The 3pπ level of NC¹²⁺ at R = 3 bohr

An electron in ℝ³ has H = −½Δ − 7/r_A − 6/r_B in atomic units, with A and B fixed 3 apart. In ξ = (r_A+r_B)/3 and η = (r_B−r_A)/3, 3pπ has axial angular momentum m = 1, one node in ξ and no node in η. We enclose the 3pπ eigenvalue E.

Bounds are rounded outwards (lower ones down, upper ones up). Gaps and percentages come from the printed numbers, unless stated otherwise.

At R = 0 the level is the 3p state of charge 13, at −169/18. At large R, 3pπ becomes A's n = 3 parabolic state with n₁ = 1, n₂ = 0, at −49/18.

With E = −(2/9)p², 2r_Ar_B(H−E) splits into
X = −∂(ξ²−1)∂ + 1/(ξ²−1) + p²(ξ²−1) − 39ξ on ξ > 1 and Y = −∂(1−η²)∂ + 1/(1−η²) + p²(1−η²) − 3η on |η| < 1.
Let α be X's second eigenvalue, and β Y's lowest. Both grow with p, and they cancel at the p of 3pπ. So any p and λ with α ≥ λ ≥ −β prove E ≥ −(2/9)p², and the reverse inequalities prove the reverse.

For a lower bound take p = 4.45 and λ = −13, and put ν = 39/2p = 390/89 and x = 8.9(ξ−1). Expand in Laguerre functions, f = √x e^(−x/2) Σ cₖLₖ⁽¹⁾(x), whose squared norms go as the binomials C(k+1,1). X is the diagonal 17.8(k+1) − ν(ν−1) − 39, plus D†D with D = x d/dx + x/2 − 301/89, minus 4.45/(x+17.8). D†D is a sum of squares that link neighbouring k. The last term is −1/4 plus more squares, since f²x/(x+17.8) is the minimum of (f−d)² + xd²/17.8 over a second series d with coefficients dₖ. Dropping the squares that reach k ≥ 3 can only lower X + 13. It leaves a diagonal tail ≥ 30.1 and this form, exact in the proof and rounded here:
−23.27c₀² − 10.94c₁² + 36.99c₂² + (2.882c₀ + 2c₁)² + 2(1.882c₁ + 3c₂)² + 0.25(c₀ − d₀)² + 0.5(c₁ − d₁)² + 0.75(c₂ − d₂)² + 0.02809(d₀ − d₁)² + 0.08427(d₁ − d₂)².
Gaussian elimination, here and below on the exact form, gives the pivots 0.278 (d₀), −14.9 (c₀), 0.610 (d₁), 2.44 (c₁), 0.821 (d₂), 3.30 (c₂). Each negative one counts an eigenvalue under λ, and with one negative pivot, α ≥ −13.

On series Σ (2l+1)uₗPₗ⁽¹⁾(η) of associated Legendre functions, Y − 13 has the form Σ C(l+1,2)[(2l+1)(l²+l−16)uₗ² + 3(l+2)(uₗ−uₗ₊₁)² + 19.8025(l+2)(l+3)(uₗ−uₗ₊₂)²/(2l+3)]. Dropping the squares that reach l ≥ 7 leaves a tail ≥ 40 and this symmetric 6×6 band matrix:
l | diagonal | to l+1 | to l+2 | pivot
1 | 14.53 | −9 | −47.53 | 14.5
2 | 64.74 | −36 | −169.7 | 59.2
3 | 401.6 | −90 | −396.1 | 174
4 | 1556 | −180 | −756.1 | 625
5 | 3201 | −315 | – | 1239
6 | 8169 | – | – | 5890
With no negative pivot, β ≥ 13 and E ≥ −(2/9)(4.45)² ≥ −4.401.

For an upper bound keep every square, but set the coefficients with k ≥ 3 or l ≥ 7 to zero, which can only raise α and β. At p = 4.41, λ = −13.3 and ν = 650/147, X + 13.3 gives
−23.44c₀² − 11.60c₁² + 35.52c₂² + (2.922c₀ + 2c₁)² + 2(1.922c₁ + 3c₂)² + 3(0.9218c₂)² + 0.25(c₀ − d₀)² + 0.5(c₁ − d₁)² + 0.75(c₂ − d₂)² + 0.02834(d₀ − d₁)² + 0.08503(d₁ − d₂)² + 0.1701d₂²,
with pivots 0.278 (d₀), −14.9 (c₀), 0.611 (d₁), 2.15 (c₁), 0.991 (d₂), −5.02 (c₂), so α < −13.3. Y − 13.3 gives Σ C(l+1,2)[(2l+1)(l²+l−16.3)uₗ² + 3(l+2)(uₗ−uₗ₊₁)² + 19.4481(l+2)(l+3)(uₗ−uₗ₊₂)²/(2l+3)], which is about −125 at (u₁, u₂, u₃, u₄, u₅, u₆) = (27, 13, 6, 2, 1, 0). So β < 13.3 and E < −4.321.

Keeping N Laguerre and L Legendre terms, and tuning p, gives these bounds on E. The spreads are the distances between the two bounds on α, and on β, at the true p.
N | L | α spread | β spread | lower | upper | gap/(−E) | time
0 | 0 | – | – | −7.90 | none | – | 8 ms
3 | 2 | 0.05 | 15 | −6.68 | −4.04 | 61% | 10 ms
3 | 4 | 0.05 | 4 | −4.97 | −4.32 | 15% | 10 ms
3 | 6 | 0.05 | 0.1 | −4.373 | −4.353 | 0.46% | 9 ms
4 | 8 | 3×10⁻⁶ | 0.0008 | −4.355912 | −4.355814 | 0.0022% | 9 ms
4 | 10 | 3×10⁻⁶ | 3×10⁻⁶ | −4.35581935 | −4.35581870 | 1.5×10⁻⁵% | 9 ms
5 | 12 | 1×10⁻⁸ | 4×10⁻⁹ | −4.3558188079 | −4.3558188056 | 5.3×10⁻⁸% | 9 ms
The first row, with no squares, solves 8p + 19.5/p − 380.25/p² = 40.25. With long cuts but one whole group of squares omitted, the bound is −6.60 without p²(1−η²) (52% too low), −4.96 without D†D (14% too low), −4.50 without 3(1−η) (3.3% too low) and −4.3613 without the differences of the dₖ (0.13% too low).

Uncertified, the eigenfunctions of X and Y for 3pπ have ⟨ξ⟩ = 1.496, ⟨ξ²⟩ = 2.391, ⟨η⟩ = 0.715 and ⟨η²⟩ = 0.560. So ⟨1/r_A⟩ = (2/3)(1.496 + 0.715)/(2.391 − 0.560) = 0.805, ⟨1/r_B⟩ = (2/3)(1.496 − 0.715)/(2.391 − 0.560) = 0.284. Their unrounded values give ⟨−½Δ⟩ = 2.99 and, by the virial theorem, dE/dR = 0.46.

Changing the number of η nodes from 0, cuts that reach a gap of 0.01% before rounding give:
level | ξ, η nodes | p | N | L | E
3pπ | 1, 0 | 4.4 | 4 | 8 | [−4.3560, −4.3558]
4dπ | 1, 1 | 4.2 | 4 | 8 | [−3.8816, −3.8815]
5fπ | 1, 2 | 3.9 | 4 | 8 | [−3.3131, −3.3128]
6gπ | 1, 3 | 3.5 | 5 | 8 | [−2.6698, −2.6696]
7hπ | 1, 4 | 3.0 | 6 | 9 | [−1.9944, −1.9943]